Three Coulomb attractions of strengths 3, 2 and 2 between masses 1, 3 and 6

In the 3D continuum (ħ = 1), three particles with masses 1, 3 and 6 have
H = p₁²/2 + p₂²/6 + p₃²/12 − 3/r₁₂ − 2/r₁₃ − 2/r₂₃.
E is the bottom of the spectrum at zero total momentum.

Final and intermediate bounds are rounded outwards (lower ones down, upper ones up), with their coefficients rounded in the safe direction and the minima after the result to the nearest. Gaps come from the printed bounds.

1. Pairs. If the momentum k is conjugate to a separation r, then ak² − g/r is a hydrogen atom, so at least −g²/(4a). A sum of such terms is at least the sum of their minima. If each particle splits its kinetic energy equally among its pairs, they get a = 1/3, 7/24, 1/8, and E ≥ −(9/(1/3) + 4/(7/24) + 4/(1/8))/4 = −509/28 ≥ −18.18.

2. Pairs at zero total momentum. Each of these momenta is conjugate to its pair's separation, and is squared using p₁ + p₂ + p₃ = 0:
k₁₂ = 3p₁/4 − p₂/4, k₁₂² = 3p₁²/4 + p₂²/4 − 3p₃²/16
k₁₃ = 3p₁/4 − p₃/4, k₁₃² = 3p₁²/4 − 3p₂²/16 + p₃²/4
k₂₃ = 0.54p₂ − 0.46p₃, k₂₃² = −0.2484p₁² + 0.54p₂² + 0.46p₃²
The kinetic energy is at least 0.443k₁₂² + 0.29k₁₃² + 0.204k₂₃², term by term:
p₁²: (3/4)·0.443 + (3/4)·0.29 − 0.2484·0.204 ≤ 1/2
p₂²: (1/4)·0.443 − (3/16)·0.29 + 0.54·0.204 ≤ 1/6
p₃²: −(3/16)·0.443 + (1/4)·0.29 + 0.46·0.204 ≤ 1/12
So E ≥ −(9/0.443 + 4/0.29 + 4/0.204)/4 ≥ −13.43.

3. Local energy. The positive ψ = exp(−9r₁₂/4 − 12r₁₃/7 − 4r₂₃) cancels every 1/r, and by Barta's inequality E is at least the least value of
Hψ/ψ = −27/8 − 12/7 − 4 − (27/7)·cos θ₁ − 3·cos θ₂ − (8/7)·cos θ₃,
where θᵢ is the triangle's angle at i. With unit vectors eᵢ along the opposite sides, taken round the triangle, Σ wᵢ cos θᵢ = w₁w₂w₃(Σ 1/wᵢ² − |Σ eᵢ/wᵢ|²)/2. Here that vector's length is at least 7/8 − 7/27 − 1/3 ≥ 0, so the cosine terms are largest on a line with particle 3 in the middle, where they give 27/7 + 3 − 8/7 = 40/7. So E ≥ −14.81.

4. A trial state. Any state's mean energy bounds E from above. Put r₁₂ = x + y, r₁₃ = x + z, r₂₃ = y + z, with volume r₁₂r₁₃r₂₃ dx dy dz. For the weight exp(−αx − βy − γz), let Π = αβγ. In units of 1/Π³, the overlap (the integral of 1) is 2(α + β + γ)(αβ + αγ + βγ) − 4Π, and the integral of 1/r₁₂ is 2α²β² + (α + β + γ)Π. By parts, ψ = e^(−F) has ⟨p²⟩ = ⟨∇²F⟩/2. Take ψ = exp(−3r₁₂/2 − 3r₁₃/2 − 7r₂₃/2).
ψ² has (α, β, γ) = (6, 10, 10), Π = 600 and overlap 2·26·220 − 4·600 = 9040. 1/r₁₂ gives 2·60² + 15600 = 22800, 1/r₁₃ gives 2·60² + 15600 = 22800 and 1/r₂₃ gives 2·100² + 15600 = 35600.
Then p₁² gives (3/2)·22800 + (3/2)·22800 = 68400, p₂² gives (3/2)·22800 + (7/2)·35600 = 158800 and p₃² gives (3/2)·22800 + (7/2)·35600 = 158800. The kinetic energy is (1/2)·68400 + (1/6)·158800 + (1/12)·158800 = 73900 and the net attraction is 3·22800 + 2·22800 + 2·35600 = 185200.
Multiplying the exponents by λ gives ⟨H⟩ ≤ 8.1748λ² − 20.486λ. At λ ≈ 1.253, E ≤ −20.486²/(4·8.1748) ≤ −12.83.

Result: −13.43 ≤ E ≤ −12.83. Relative to the trial state's total binding, 12.83, the gaps are 41.7% (equal shares), 4.7% (tuned shares) and 15.4% (local energy). A large basis gives −12.87 (uncertified), 0.56 above the lower bound and 0.04 below the upper.

In the trial state at λ = 1.253, ⟨p₁²⟩ ≈ 11.879, ⟨p₂²⟩ ≈ 27.579 and ⟨p₃²⟩ ≈ 27.579. The pair terms of step 2 then average:
12: 0.443·10.633 − 3·3.1602 ≈ −4.77, against the minimum −5.08
13: 0.29·10.633 − 2·3.1602 ≈ −3.24, against the minimum −3.45
23: 0.204·24.628 − 2·4.9344 ≈ −4.84, against the minimum −4.90

Second case. Three particles with masses 1, 3 and 6 have
H = p₁²/2 + p₂²/6 + p₃²/12 − 3/r₁₂ − 4/r₁₃ − 1/r₂₃.

1. Pairs. If each particle splits its kinetic energy equally among its pairs, they get a = 1/3, 7/24, 1/8, and E ≥ −(9/(1/3) + 16/(7/24) + 1/(1/8))/4 = −629/28 ≥ −22.47.

2. Pairs at zero total momentum.
k₁₂ = 0.52p₁ − 0.48p₂, k₁₂² = 0.52p₁² + 0.48p₂² − 0.2496p₃²
k₁₃ = 0.7p₁ − 0.3p₃, k₁₃² = 0.7p₁² − 0.21p₂² + 0.3p₃²
k₂₃ = 2p₂/3 − p₃/3, k₂₃² = −2p₁²/9 + 2p₂²/3 + p₃²/3
The kinetic energy is at least 0.385k₁₂² + 0.465k₁₃² + 0.119k₂₃², term by term:
p₁²: 0.52·0.385 + 0.7·0.465 − (2/9)·0.119 ≤ 1/2
p₂²: 0.48·0.385 − 0.21·0.465 + (2/3)·0.119 ≤ 1/6
p₃²: −0.2496·0.385 + 0.3·0.465 + (1/3)·0.119 ≤ 1/12
So E ≥ −(9/0.385 + 16/0.465 + 1/0.119)/4 ≥ −16.55.

3. Local energy. The positive ψ = exp(−9r₁₂/4 − 24r₁₃/7 − 2r₂₃) cancels every 1/r, and by Barta's inequality E is at least the least value of
Hψ/ψ = −27/8 − 48/7 − 1 − (54/7)·cos θ₁ − (3/2)·cos θ₂ − (8/7)·cos θ₃,
where θᵢ is the triangle's angle at i. With unit vectors eᵢ along the opposite sides, taken round the triangle, Σ wᵢ cos θᵢ = w₁w₂w₃(Σ 1/wᵢ² − |Σ eᵢ/wᵢ|²)/2. Here that vector's length is at least 7/8 − 7/54 − 2/3 ≥ 0, so the cosine terms are largest on a line with particle 3 in the middle, where they give 54/7 + 3/2 − 8/7 = 113/14. So E ≥ −19.31.

4. A trial state. Take ψ = exp(−3r₁₂/2 − 5r₁₃/2 − 5r₂₃/2).
ψ² has (α, β, γ) = (8, 8, 10), Π = 640 and overlap 2·26·224 − 4·640 = 9088. 1/r₁₂ gives 2·64² + 16640 = 24832, 1/r₁₃ gives 2·80² + 16640 = 29440 and 1/r₂₃ gives 2·80² + 16640 = 29440.
Then p₁² gives (3/2)·24832 + (5/2)·29440 = 110848, p₂² gives (3/2)·24832 + (5/2)·29440 = 110848 and p₃² gives (5/2)·29440 + (5/2)·29440 = 147200. The kinetic energy is (1/2)·110848 + (1/6)·110848 + (1/12)·147200 = 258496/3 and the net attraction is 3·24832 + 4·29440 + 29440 = 221696.
Multiplying the exponents by λ gives ⟨H⟩ ≤ 9.4813λ² − 24.394λ. At λ ≈ 1.286, E ≤ −24.394²/(4·9.4813) ≤ −15.69.

Result: −16.55 ≤ E ≤ −15.69. Relative to the trial state's total binding, 15.69, the gaps are 43.2% (equal shares), 5.5% (tuned shares) and 23.1% (local energy). A large basis gives −15.78 (uncertified).

Since ⟨k²⟩ ≥ ⟨1/r⟩², step 2 also shows that the true ground state has Σ a(⟨1/r⟩ − g/(2a))² ≤ 16.55 − 15.69 = 0.86. Hence
⟨1/r₁₂⟩ lies within √(0.86/0.385) of 3/(2·0.385), so between 2.40 and 5.40; the trial state has 3.51.
⟨1/r₁₃⟩ lies within √(0.86/0.465) of 4/(2·0.465), so between 2.94 and 5.67; the trial state has 4.17.
⟨1/r₂₃⟩ lies within √(0.86/0.119) of 1/(2·0.119), so between 1.51 and 6.89; the trial state has 4.17.

Third case. Three particles with masses 1, 3 and 6 have
H = p₁²/2 + p₂²/6 + p₃²/12 − 3/r₁₂ − 4/r₁₃ − 4/r₂₃.

1. Pairs. If each particle splits its kinetic energy equally among its pairs, they get a = 1/3, 7/24, 1/8, and E ≥ −(9/(1/3) + 16/(7/24) + 16/(1/8))/4 = −1469/28 ≥ −52.47.

2. Pairs at zero total momentum.
k₁₂ = 0.8p₁ − p₂/5, k₁₂² = 0.8p₁² + p₂²/5 − 0.16p₃²
k₁₃ = 7p₁/8 − p₃/8, k₁₃² = 7p₁²/8 − 7p₂²/64 + p₃²/8
k₂₃ = 5p₂/8 − 3p₃/8, k₂₃² = −15p₁²/64 + 5p₂²/8 + 3p₃²/8
The kinetic energy is at least 0.302k₁₂² + 0.357k₁₃² + 0.232k₂₃², term by term:
p₁²: 0.8·0.302 + (7/8)·0.357 − (15/64)·0.232 ≤ 1/2
p₂²: 0.2·0.302 − (7/64)·0.357 + (5/8)·0.232 ≤ 1/6
p₃²: −0.16·0.302 + (1/8)·0.357 + (3/8)·0.232 ≤ 1/12
So E ≥ −(9/0.302 + 16/0.357 + 16/0.232)/4 ≥ −35.90.

3. Local energy. The positive ψ = exp(−9r₁₂/4 − 24r₁₃/7 − 8r₂₃) cancels every 1/r, and by Barta's inequality E is at least the least value of
Hψ/ψ = −27/8 − 48/7 − 16 − (54/7)·cos θ₁ − 6·cos θ₂ − (32/7)·cos θ₃,
where θᵢ is the triangle's angle at i. Dropping the square leaves ((54/7)·6/(32/7) + (54/7)·(32/7)/6 + 6·(32/7)/(54/7))/2 = 69001/7056. So E ≥ −36.02.

4. A trial state. Take ψ = exp(−r₁₂ − 3r₁₃/2 − 7r₂₃/2).
ψ² has (α, β, γ) = (5, 9, 10), Π = 450 and overlap 2·24·185 − 4·450 = 7080. 1/r₁₂ gives 2·45² + 10800 = 14850, 1/r₁₃ gives 2·50² + 10800 = 15800 and 1/r₂₃ gives 2·90² + 10800 = 27000.
Then p₁² gives 14850 + (3/2)·15800 = 38550, p₂² gives 14850 + (7/2)·27000 = 109350 and p₃² gives (3/2)·15800 + (7/2)·27000 = 118200. The kinetic energy is (1/2)·38550 + (1/6)·109350 + (1/12)·118200 = 47350 and the net attraction is 3·14850 + 4·15800 + 4·27000 = 215750.
Multiplying the exponents by λ gives ⟨H⟩ ≤ 6.6879λ² − 30.473λ. At λ ≈ 2.278, E ≤ −30.473²/(4·6.6879) ≤ −34.71.

Result: −35.90 ≤ E ≤ −34.71. Relative to the trial state's total binding, 34.71, the gaps are 51.2% (equal shares), 3.4% (tuned shares) and 3.8% (local energy). A large basis gives −34.74 (uncertified).

Since ⟨k²⟩ ≥ ⟨1/r⟩², step 2 also shows that the true ground state has Σ a(⟨1/r⟩ − g/(2a))² ≤ 35.90 − 34.71 = 1.19. Hence
⟨1/r₁₂⟩ lies within √(1.19/0.302) of 3/(2·0.302), so between 2.98 and 6.96; the trial state has 4.78.
⟨1/r₁₃⟩ lies within √(1.19/0.357) of 4/(2·0.357), so between 3.77 and 7.43; the trial state has 5.08.
⟨1/r₂₃⟩ lies within √(1.19/0.232) of 4/(2·0.232), so between 6.35 and 10.89; the trial state has 8.69.